Adsorption–desorption dynamics of a lattice gas with excluded distances

Each site of an infinite chain is empty (0) or holds a particle (1). There may be no pair of particles at distance 3. A configuration's weight has a factor 2 for each pair of particles at distance 1 and 2 for each pair of particles at distance 2. A particle leaves at rate 1, and an empty site fills at the rate new weight/old weight. Bound the generator's gap Δ in equilibrium.

All bounds are rounded outwards (lower ones down, upper ones up). The percentage width comes from the printed bounds, as does the percentage after “at least”, which is rounded down.

Minus the generator is H = Σhᵢ, where hᵢ flips site i (the dot), and is a projector times the sum g of its two rates:
context | 0 → 1 | 1 → 0 | g
000·000 | 1 | 1 | 2
000·010 000·100 001·000 010·000 | 2 | 1 | 3
000·110 001·100 010·010 011·000 | 4 | 1 | 5
Elsewhere its value is forced.
The moves connect all fillings of 4 or more sites, so only constants are invariant.

Path coupling gives Δ ≥ κ if a one-site difference between two copies always heals faster, by κ, than it spreads. It spreads to a neighbour at the difference of that neighbour's two flip rates. The worst contexts, one for each net rate:
context | healing rate | spreading rates at offsets −3,−2,−1,1,2,3 | net
000000·000011 | 2 | 1, 1, 1, 1, 0, 0 | −2
000000·000001 | 2 | 1, 1, 1, 1, 1, 0 | −3
000000·000000 | 2 | 1, 1, 1, 1, 1, 1 | −4
000000·000100 | 2 | 1, 1, 1, 0, 2, 2 | −5
001000·000100 | 2 | 2, 2, 0, 0, 2, 2 | −6
So it fails.

On 2 free sites (in parentheses) between fixed ones, the nonzero blocks of H are
000(00,01,10,11)000: [[2,−1,−1,0], [−1,3,0,−2], [−1,0,3,−2], [0,−1,−1,2]], eigenvalues 0, 2, 3, 5
000(00,10)001 (and 1 more with this spectrum): [[1,−1], [−1,1]], eigenvalues 0, 2
000(00,01)010 (and 7 more with this spectrum): [[2,−2], [−1,1]], eigenvalues 0, 3
000(00,01,10,11)100 (and 1 more with this spectrum): [[4,−2,−2,0], [−1,5,0,−4], [−1,0,5,−4], [0,−1,−1,2]], characteristic polynomial x(x − 5)(x² − 11x + 26), eigenvalues 0, (11 − √17)/2, 5, (11 + √17)/2
000(00,01)110 (and 7 more with this spectrum): [[4,−4], [−1,1]], eigenvalues 0, 5

On 3 free sites, the slowest blocks of H are
000(000,001,010,011,100,101,110,111)000: [[3,−1,−1,0,−1,0,0,0], [−1,5,0,−2,0,−2,0,0], [−1,0,5,−2,0,0,−2,0], [0,−1,−1,6,0,0,0,−4], [−1,0,0,0,5,−2,−2,0], [0,−1,0,0,−1,6,0,−4], [0,0,−1,0,−1,0,6,−4], [0,0,0,−1,0,−1,−1,3]], characteristic polynomial x(x − 4)²(x − 7)²(x³ − 17x² + 82x − 108), eigenvalues 0, 2.17, 4 (×2), 5.15, 7 (×2), …
000(000,010,100,110)001 (and 1 more with this spectrum): [[2,−1,−1,0], [−1,3,0,−2], [−1,0,3,−2], [0,−1,−1,2]], eigenvalues 0, 2, 3, 5
000(000,001,100,101)010 (and 1 more with this spectrum): [[3,−2,−1,0], [−1,3,0,−2], [−1,0,5,−4], [0,−1,−1,2]], characteristic polynomial x(x − 4)(x² − 9x + 16), eigenvalues 0, (9 − √17)/2, 4, (9 + √17)/2
000(000,100)011 (and 2 more with this spectrum): [[1,−1], [−1,1]], eigenvalues 0, 2
000(000,010)101 (and 11 more with this spectrum): [[2,−2], [−1,1]], eigenvalues 0, 3

The transfer matrix on 000, 001, 010, 011, 100, 101, 110, 111 is [[1,1,0,0,0,0,0,0], [0,0,1,2,0,0,0,0], [0,0,0,0,1,2,0,0], [0,0,0,0,0,0,1,4], [1,0,0,0,0,0,0,0], [0,0,1,0,0,0,0,0], [0,0,0,0,1,0,0,0], [0,0,0,0,0,0,1,0]]. From x⁸ − x⁷ − 2x⁶ + 2x⁵ − x⁴ − 2x³ − 8x² + 4x + 16 = 0 its top eigenvalue is 1.870, with left vector (1, 0.5347, 0.6677, 0.5718, 0.8702, 0.7141, 0.9597, 1.223) and right (1, 0.8702, 0.6677, 0.4799, 0.5347, 0.3570, 0.2859, 0.1529). Unrounded, these give P(0000) = 0.1588, P(0001) = 0.1382, P(0010) = 0.0567, P(0011) = 0.0815, P(0100) = 0.0567, P(0101) = 0.0757, P(0110) = 0.0260, P(0111) = 0.0555, P(1000) = 0.1382, P(1010) = 0.0757, P(1100) = 0.0815, P(1110) = 0.0555.

Upper bounds. A test function Σₓe^(ikx)uₓ gives Δ ≤ f/S, its Dirichlet form over its variance, per site. Below, [w] is 1 where the string w occurs and 0 elsewhere. For u = [0] at k = π/3, f sums probability × rate × |change|² over one direction of each move that contributes: (1→0) 0.351 × 1 × 1. S is the Fourier sum of the covariances at all distances, and both come from unrounded values. The best few distinct bounds from each length of string, with k the best multiple of π/2 or π/3 for each u:
u | mean | covariance at distance 0, 1, … | k | S | f | Δ ≤
[0] | 0.649 | 0.228, 0.0139, 0.00810 | π/3 | 0.739 | 0.351 | 0.475
[00] | 0.435 | 0.246, 0.108, −0.0306 | π/3 | 0.891 | 0.560 | 0.629
[01] | 0.214 | 0.168, −0.0458, 0.0300 | π | 0.755 | 0.514 | 0.681
[000] | 0.297 | 0.209, 0.0706, −0.00329 | π/3 | 0.525 | 0.498 | 0.949
[010] | 0.132 | 0.115, −0.0175, 0.0582 | π | 0.5810 | 0.4064 | 0.700
[0101] | 0.0757 | 0.0700, −0.00573, 0.0376, −0.00573 | π | 0.3090 | 0.2936 | 0.951
Optimizing u on 4, 5, 6, 7, 9 sites (4, 6, 9, 18, 50 parameters, 0.1 s) gives Δ ≤ 0.443, 0.471, 0.437, 0.366, 0.365 at k = 5π/16, π, 5π/16, 5π/16, 5π/16.

Lower bounds. Let εₘ be the least nonzero level of m consecutive terms with the worst fixed boundary. Terms more than 3 apart commute, so their products are ≥ 0, and ‖h‖ ≤ 5. Squaring the block and adding its translates, as Knabe did, then gives Δ ≥ (mεₘ − 3² × 5)/(m − 3), which no length below makes positive. More flexibly, a semidefinite program makes Σᵢⱼhᵢhⱼ/(m − |i − j|) − γΣhᵢ/m + Y⊗1 − 1⊗Y ≥ 0 on the block, where Y acts on the excited states of m − 1 terms, within each class of strings that they connect. Over all translates Y cancels and only distant products are missing, so H² ≥ γH and Δ ≥ γ.
m | largest matrix | εₘ ≥ | that boundary | unknowns in Y | γ | seconds
4 | 12 | 1 | 000…000 | 109 | fails (≈ −2.3) | 0.07
5 | 18 | 0.8575 | 001…100 | 341 | fails (≈ −2.1) | 0.1
6 | 27 | 0.7374 | 000…000 | 974 | fails (≈ −1.9) | 0.6
7 | 45 | 0.7281 | 000…000 | 2660 | 0.0223 | 6
8 | 75 | 0.6679 | 000…000 | 7198 | 0.0547 | 77
9 | 125 | 0.6124 | 000…000 | – | not run | 0.09

What mattered at m = 7. Each version of that inequality is limited by a worst block state (uncertified), whose products at distance 0, 1, … add up to about the best γ, in units of its energy. With Y = 0 it has 23, 1, ≈0, 52, ≈0, 1, 23% of its energy on successive terms (averaged over degenerate states), whereas Y forces equal shares.
version | % of its energy in the leading contexts | products by distance | γ
Y = 0 | 001·100: 38, 010·010: 31, 000·010: 10, 010·000: 10, the rest: 11 | 4.372, 0.012, −0.110, −5.797, 0.0004, 0.047, ≈0 | none
no products beyond distance 3 | 000·110: 16, 011·000: 16, 001·100: 16, 010·010: 16, the rest: 36 | 4.232, −0.027, 0.015, −6.039 | none
full | 001·100: 15, 000·110: 15, 011·000: 15, 010·010: 14, the rest: 41 | 4.1061, −0.0926, −0.0287, −4.2809, 0.0131, 0.0126, 0.2928 | 0.0223

So 0.0547 ≤ Δ ≤ 0.365, a width of 85% of the upper bound. The level ε₉ exceeds Δ by at least 67%.